23 free fermions in a polyomino of 13 squares

· · · A · ·
· · · B C D
· · E F G H
I J K L M ·

A to M are unit squares. Spinless fermions fill the lowest 23 levels λₙ of the continuum −∇² in their union, which has hard walls. Bound each level and the total energy. Which particle numbers close a shell?

Bounds, including those on the gaps between levels, are rounded outwards (lower ones down, upper ones up). Gaps and percentages come from the printed bounds.

With area 13, the Li–Yau bound on the sum is 2π×23²/13 ≥ 255.6. Cutting the region into rectangles, and freeing each side that isn't entirely wall, lowers every level. A rectangle's levels are π² times the sum of (half-waves/length)² along x and y:

piece | size | hard on | levels/π²
A | 1×1 | left, right, top | 1 + (1/2)² = 5/4; too high: 1 + (3/2)² = 13/4
BCFGLM | 2×3 | bottom | 0 + (1/6)² = 1/36; 0 + (1/2)² = 1/4; (1/2)² + (1/6)² = 5/18; (1/2)² + (1/2)² = 1/2; 0 + (5/6)² = 25/36; (1/2)² + (5/6)² = 17/18; 1 + (1/6)² = 37/36; 1 + (1/2)² = 5/4; 0 + (7/6)² = 49/36; (1/2)² + (7/6)² = 29/18; 1 + (5/6)² = 61/36; 0 + (3/2)² = 9/4; (3/2)² + (1/6)² = 41/18; too high: 1 + (7/6)² = 85/36
DH | 1×2 | right, bottom, top | (1/2)² + (1/2)² = 1/2; (1/2)² + 1 = 5/4; too high: (1/2)² + (3/2)² = 5/2
EK | 1×2 | bottom, top | 0 + (1/2)² = 1/4; 0 + 1 = 1; 1 + (1/2)² = 5/4; 1 + 1 = 2; 0 + (3/2)² = 9/4; too high: 1 + (3/2)² = 13/4
IJ | 2×1 | left, bottom, top | (1/4)² + 1 = 17/16; (3/4)² + 1 = 25/16; too high: (5/4)² + 1 = 41/16

Hard partitions raise every level:

piece | size | levels/π²
A, E | 1×1 | 1 + 1 = 2; too high: 1 + 2² = 5
BCDFGH | 3×2 | (1/3)² + (1/2)² = 13/36; (2/3)² + (1/2)² = 25/36; (1/3)² + 1 = 10/9; 1 + (1/2)² = 5/4; (2/3)² + 1 = 13/9; 1 + 1 = 2; (4/3)² + (1/2)² = 73/36; (1/3)² + (3/2)² = 85/36; (2/3)² + (3/2)² = 97/36; (4/3)² + 1 = 25/9; (5/3)² + (1/2)² = 109/36; 1 + (3/2)² = 13/4; (5/3)² + 1 = 34/9; too high: (4/3)² + (3/2)² = 145/36
IJKLM | 5×1 | (1/5)² + 1 = 26/25; (2/5)² + 1 = 29/25; (3/5)² + 1 = 34/25; (4/5)² + 1 = 41/25; 1 + 1 = 2; (6/5)² + 1 = 61/25; (7/5)² + 1 = 74/25; (8/5)² + 1 = 89/25; too high: (1/5)² + 2² = 101/25

Crouzeix–Raviart levels μₙ on triangles of diameter at most h give 1/λₙ ≤ 1/μₙ + (0.1893h)² (Liu). This proves λ₂₅ ≥ 32.3, which lets the Lehmann–Goerisch method turn 24 piecewise polynomial Ritz functions into lower bounds. Level by level, there are four lower bounds and two upper ones:

n | ≥ cut | ≥ enclosing 6×4 box | ≥ Liu | ≥ Lehmann | ≤ Ritz | ≤ partitioned
1 | 0.27 | 0.89 | 2.26 | 2.27894 | 2.27895 | 3.57
2 | 2.46 | 1.71 | 4.27 | 4.28513 | 4.28514 | 6.86
3 | 2.46 | 2.74 | 6.52 | 6.56707 | 6.56710 | 10.27
4 | 2.74 | 3.08 | 6.64 | 6.67843 | 6.67844 | 10.97
5 | 4.93 | 3.56 | 9.85 | 9.92428 | 9.92431 | 11.45
6 | 4.93 | 4.93 | 10.14 | 10.21736 | 10.21738 | 12.34
7 | 6.85 | 5.00 | 11.51 | 11.58680 | 11.58682 | 13.43
8 | 9.32 | 5.82 | 11.71 | 11.78339 | 11.78341 | 14.26
9 | 9.86 | 6.64 | 13.13 | 13.20993 | 13.20995 | 16.19
10 | 10.14 | 6.85 | 13.98 | 14.07040 | 14.07042 | 19.74
11 | 10.48 | 7.47 | 15.05 | 15.15483 | 15.15486 | 19.74
12 | 12.33 | 8.01 | 16.88 | 16.99542 | 16.99544 | 19.74
13 | 12.33 | 9.32 | 18.34 | 18.53656 | 18.53662 | 19.74
14 | 12.33 | 9.93 | 19.02 | 19.21068 | 19.21073 | 20.02
15 | 12.33 | 10.14 | 19.60 | 19.73920 | 19.73921 | 23.31
16 | 13.43 | 10.48 | 20.65 | 20.83995 | 20.83999 | 24.09
17 | 15.42 | 10.96 | 22.86 | 23.10731 | 23.10743 | 26.60
18 | 15.90 | 12.33 | 23.91 | 24.14188 | 24.14209 | 27.42
19 | 16.72 | 12.33 | 25.13 | 25.46259 | 25.46284 | 29.22
20 | 19.73 | 12.40 | 26.56 | 26.87408 | 26.87447 | 29.89
21 | 22.20 | 14.05 | 27.27 | 27.56890 | 27.56962 | 32.08
22 | 22.20 | 14.25 | 27.58 | 27.93430 | 27.93489 | 35.14
23 | 22.48 | 15.42 | 29.49 | 29.87054 | 29.87246 | 37.29

Below, bracketing sums the cut and partitioned columns, and the finer Liu row and the last row sum theirs. The other rows are separate runs. Rows with a polynomial degree use Lehmann–Goerisch and Ritz, on meshes that are plain or graded towards the re-entrant corners. Liu's totals are compared with the last upper bound.

method | size | total ≥ | total ≤ | gap/upper | time
bracketing | 5 and 4 pieces | 261 | 464 | 44% | –
Liu, h = 0.35 | 584 edges | 338.8 | – | 12% | 70 ms
Liu, h = 0.088 | 9824 edges | 382.3 | – | 0.97% | 1.4 s
degree 2 | 169 functions | no bound, as Ritz value 24 is 32.38 | 403.5 | – | 10 ms
degree 3 | 409 functions | 380.3 | 387.2 | 1.8% | 30 ms
degree 3, graded | 817 functions | 382.9 | 386.7 | 0.98% | 60 ms
degree 5, graded | 3521 functions | 386.0379 | 386.0426 | 0.0012% | 0.3 s

With λ₂₄ ≥ 30.32668, the lower bounds' mean spacing is 1.22. The widest proved gaps follow four particles (at least 3.24, or 2.7 spacings), two particles (at least 2.28, or 1.9 spacings) and 16 particles (at least 2.26, or 1.9 spacings). Even the narrowest, after three particles, is at least 0.11, so all 23 levels are simple.